Testing the harmonic approximation for a quadratic-plus-quartic potential in three dimensions

(a) A particle in three dimensions has H = −∇² + V with V = r⁴/2 + r²/2 (ħ²/2m = 1). E₀ is its lowest energy. Let C be the estimate of E₀ from the harmonic approximation at the minimum of V. Prove or refute the claim E₀ ≥ C.
(b) As in (a), with V = 2r⁴ + r²/2.

Bounds are rounded outwards (lower ones down, upper ones up), and in the proof C is rounded towards E₀. Gaps and percentages come from the rounded numbers as printed.

(a) The ground state has no node, so work among radial states. Here ∇²ψ = ψ″ + 2ψ′/r, with weight r².

V is least at r = 0, where V ≈ (1/2)r², a 3-dimensional oscillator. So C = 3√(1/2) = 3√2/2 < 2.122.

For real W(r), integrating ‖ψ′ + Wψ‖² by parts gives H = A†A + U, with A = d/dr + W and U = V + div W − W², where div W = W′ + 2W/r (it is enough to treat ψ that vanish near r = 0). As A†A ≥ 0, E₀ ≥ inf U, and a number lies under U if the difference can be written with no negative term. With W = ar, U = r⁴/2 + (1/2 − a²)r² + 3a, and inf U is largest near a = 1.29. For W = 4r/3,
  div W = 4 and W² = 16r²/9
  U = r⁴/2 − 23r²/18 + 4
  U − 19/6 = r⁴/2 − 23r²/18 + 5/6 = (1/2)(r² − 23/18)² + 11/648 ≥ 0
so E₀ ≥ 19/6 > 3.166. That exceeds C, so the claim is true here.

Upper bound. The mean energy of any trial state is at least E₀. The state ψ = e^(−ar²/2) has ⟨rⁿ⁺²⟩/⟨rⁿ⟩ = (n + 3)/(2a), and kinetic energy 3a/2. So ⟨H⟩ = 3a/2 + 15/(8a²) + 3/(4a), which has a minimum near a = 1.48, and a = 3/2 gives E₀ ≤ 9/4 + 5/6 + 1/2 = 43/12 < 3.584.

A more flexible state does better. Take ψ = (1 + 2r²/5)φ with φ = e^(−r²), so that ψ′/φ = −4r³/5 − 6r/5. Averaging over the normalized φ², ⟨rⁿ⁺²⟩/⟨rⁿ⟩ = (n + 3)/4, so ⟨r²⟩ = 3/4, ⟨r⁴⟩ = 15/16, ⟨r⁶⟩ = 105/64 and ⟨r⁸⟩ = 945/256. Then
  norm = ⟨4r⁴/25 + 4r²/5 + 1⟩ = 3/20 + 3/5 + 1 = 7/4
  kinetic = ⟨16r⁶/25 + 48r⁴/25 + 36r²/25⟩ = 21/20 + 9/5 + 27/25 = 393/100
  potential = ⟨2r⁸/25 + 12r⁶/25 + 9r⁴/10 + r²/2⟩ = 189/640 + 63/80 + 27/32 + 3/8 = 1473/640
and E₀ ≤ (393/100 + 1473/640)/(7/4) = 19941/5600 < 3.561.

So 3.166 ≤ E₀ ≤ 3.561, a gap of 11% of the zero-point energy. Numerically (uncertified) E₀ ≈ 3.5571. On the same scale the lower bound misses it by 11%, and the upper bounds 3.584 and 3.561 by 0.76% and 0.11%. C ≈ 2.1213 lies below the numerical E₀ by 40% of that scale.

(b) V is least at r = 0, where V ≈ (1/2)r², a 3-dimensional oscillator. So C = 3√(1/2) = 3√2/2 < 2.1214.

With W = ar, U = 2r⁴ + (1/2 − a²)r² + 3a, and inf U is largest near a = 1.91. For W = 2r,
  div W = 6 and W² = 4r²
  U = 2r⁴ − 7r²/2 + 6
  U − 143/32 = 2r⁴ − 7r²/2 + 49/32 = 2(r² − 7/8)² ≥ 0
so E₀ ≥ 143/32 > 4.4687. That exceeds C, so the claim is true here.

Upper bound. The state ψ = e^(−ar²/2) has ⟨rⁿ⁺²⟩/⟨rⁿ⟩ = (n + 3)/(2a), and kinetic energy 3a/2. So ⟨H⟩ = 3a/2 + 15/(2a²) + 3/(4a), which has a minimum near a = 2.23, and a = 7/3 gives E₀ ≤ 7/2 + 135/98 + 9/28 = 1019/196 < 5.1990.

A more flexible state does better. Take ψ = (1 + 2r²/3)φ with φ = e^(−3r²/2), so that ψ′/φ = −2r³ − 5r/3. Averaging over the normalized φ², ⟨rⁿ⁺²⟩/⟨rⁿ⟩ = (n + 3)/6, so ⟨r²⟩ = 1/2, ⟨r⁴⟩ = 5/12, ⟨r⁶⟩ = 35/72 and ⟨r⁸⟩ = 35/48. Then
  norm = ⟨4r⁴/9 + 4r²/3 + 1⟩ = 5/27 + 2/3 + 1 = 50/27
  kinetic = ⟨4r⁶ + 20r⁴/3 + 25r²/9⟩ = 35/18 + 25/9 + 25/18 = 55/9
  potential = ⟨8r⁸/9 + 26r⁶/9 + 8r⁴/3 + r²/2⟩ = 35/54 + 455/324 + 10/9 + 1/4 = 553/162
and E₀ ≤ (55/9 + 553/162)/(50/27) = 1543/300 < 5.1434.

So 4.4687 ≤ E₀ ≤ 5.1434, a gap of 13% of the zero-point energy. Numerically (uncertified) E₀ ≈ 5.13812. On the same scale the lower bound misses it by 13%, and the upper bounds 5.1990 and 5.1434 by 1.2% and 0.10%. C ≈ 2.12132 lies below the numerical E₀ by 59% of that scale.